Driven two-photon Jaynes–Cummings model with a Kerr term: lowest level of a sector

A doublet (σz = ±1, σ₊ = σ₋† = |↑⟩⟨↓|) couples to an untruncated oscillator a. In units of a's quantum,
H = a†a + σz + 0.02a†²a² + 0.2(a²σ₊ + a†²σ₋) + 0.5(σ₊ + σ₋).
Enclose the lowest energy E among the states that H connects to |1,↓⟩ (one quantum).

Bounds, which may include a small safety margin, are rounded outwards (lower ones down, upper ones up). Gaps, misses and percentage errors come from the printed numbers.

a²σ₊ annihilates |1,↓⟩, and σ₊ and a†²σ₋ alternately generate |1,↓⟩, |1,↑⟩, |3,↓⟩, |3,↑⟩, |5,↓⟩, …. In this chain d(n) = ⟨n|H|n⟩ and β(n) = ⟨n−1|H|n⟩², counting sites from 0.
|2j+1,↓⟩: d(2j) = (2j+1) − 1 + 0.02(2j+1)(2j) = 0.08j² + 2.04j, β(2j) = 0.04(2j+1)(2j).
|2j+1,↑⟩: d(2j+1) = (2j+1) + 1 + 0.02(2j+1)(2j) = 0.08j² + 2.04j + 2, β(2j+1) = 0.25.
Thus d = 0, 2, 2.12, 4.12, 4.4, 6.4, 6.84, 8.84, … and β = 0, 0.25, 0.24, 0.25, 0.8, 0.25, 1.68, 0.25, ….

For any weight q > 0, a link can lower the energy by at most qψ(n)² + (β/q)ψ(n−1)², by a completed square. So H ≥ diag R, with R(n) = d(n) − q(n) − β(n+1)/q(n+1) and q(0) = 0. The weights q(2j) = 0.64(2j+1) and q(2j+1) = 2 give, for n ≥ 1,
R(2j) = 0.08j² + 2.04j − 0.64(2j+1) − 0.125 = 0.08j² + 0.76j − 0.765,
R(2j+1) = 0.08j² + 2.04j + 2 − 2 − 0.0625(2j+2) = 0.08j² + 1.915j − 0.125.
So R = −0.125, −0.125, 0.075, 1.87, 1.075, … and E ≥ R(0) = −0.125.

Now keep sites 0 to 3 exact. For the tail, q(2j) = 0.64(2j+1) and q(2j+1) = 2.5 give, for n ≥ 1,
R(2j) = 0.08j² + 2.04j − 0.64(2j+1) − 0.1 = 0.08j² + 0.76j − 0.74,
R(2j+1) = 0.08j² + 2.04j + 2 − 2.5 − 0.0625(2j+2) = 0.08j² + 1.915j − 0.625.
Beyond site 3, R(n) ≥ R(4) = 1.1 ≥ x = −0.1243, so there the pivots of H − x, eliminated inwards by p(n) = d(n) − x − β(n+1)/p(n+1), are at least q(n). From q(4) = 3.2, rounding down:
p(3): 4.2443 − 0.8/3.2 → 3.9943
p(2): 2.2443 − 0.25/3.9943 → 2.1817
p(1): 2.1243 − 0.24/2.1817 → 2.0142
p(0): 0.1243 − 0.25/2.0142 → 0.0001
All are positive, so E ≥ −0.1243. The state ψ = (100, −25, 6, −1) has Σψ² = 10662 and Σdψ² = 1250 + 76.32 + 4.12 = 1330.44, and the links subtract 2(2500√0.25 + 150√0.24 + 6√0.25) ≥ 2652.9, so ⟨H⟩ ≤ (1330.44 − 2652.9)/10662 ≤ −0.124.

The coupling lowers the level by S = d(0) − E ≈ 0.124. Each row is a separate certificate, whose pivots keep more digits than the worked ones.
last site kept | lower (pivots) | upper (chain cut there) | gap/S | time
1 | −0.1251 | −0.1180 | 0.057 | 3 ms
2 | −0.12424 | −0.12394 | 0.0024 | 3 ms
3 | −0.124125 | −0.124113 | 9.7e-5 | 3 ms
4 | −0.12412121 | −0.12412102 | 1.5e-6 | 3 ms
5 | −0.1241210952 | −0.1241210910 | 3.4e-8 | 3 ms

The bound −0.125 misses by 0.71% of S, of which 77% is ⟨R⟩ − R(0) and 23% the dropped squares. Uncertified, ⟨a†a⟩ ≈ 1.01 and ⟨σz⟩ ≈ −0.884.

Second-order perturbation theory about site 0 gives 0 − 0.25/2 ≈ −0.12500, which is too low by 0.71% of S. Fourth order adds (0.25/2²)(0.25/2 − 0.24/2.12) ≈ 0.00074, and the sum, −0.12426, is too low by 0.11% of S.

With the couplings scaled by λ, new round weights, and the miss and S taken from each row's upper bound:
λ | bound from the least R | E | its miss/S
0.25 | −0.01250 | [−0.00781, −0.00780] | 60%
0.5 | −0.032000 | [−0.031202, −0.031201] | 2.6%
1.5 | −0.3750 | [−0.2762, −0.2761] | 36%
2 | −0.5000 | [−0.4824, −0.4823] | 3.7%
3 | −1.1250 | [−1.0310, −1.0309] | 9.1%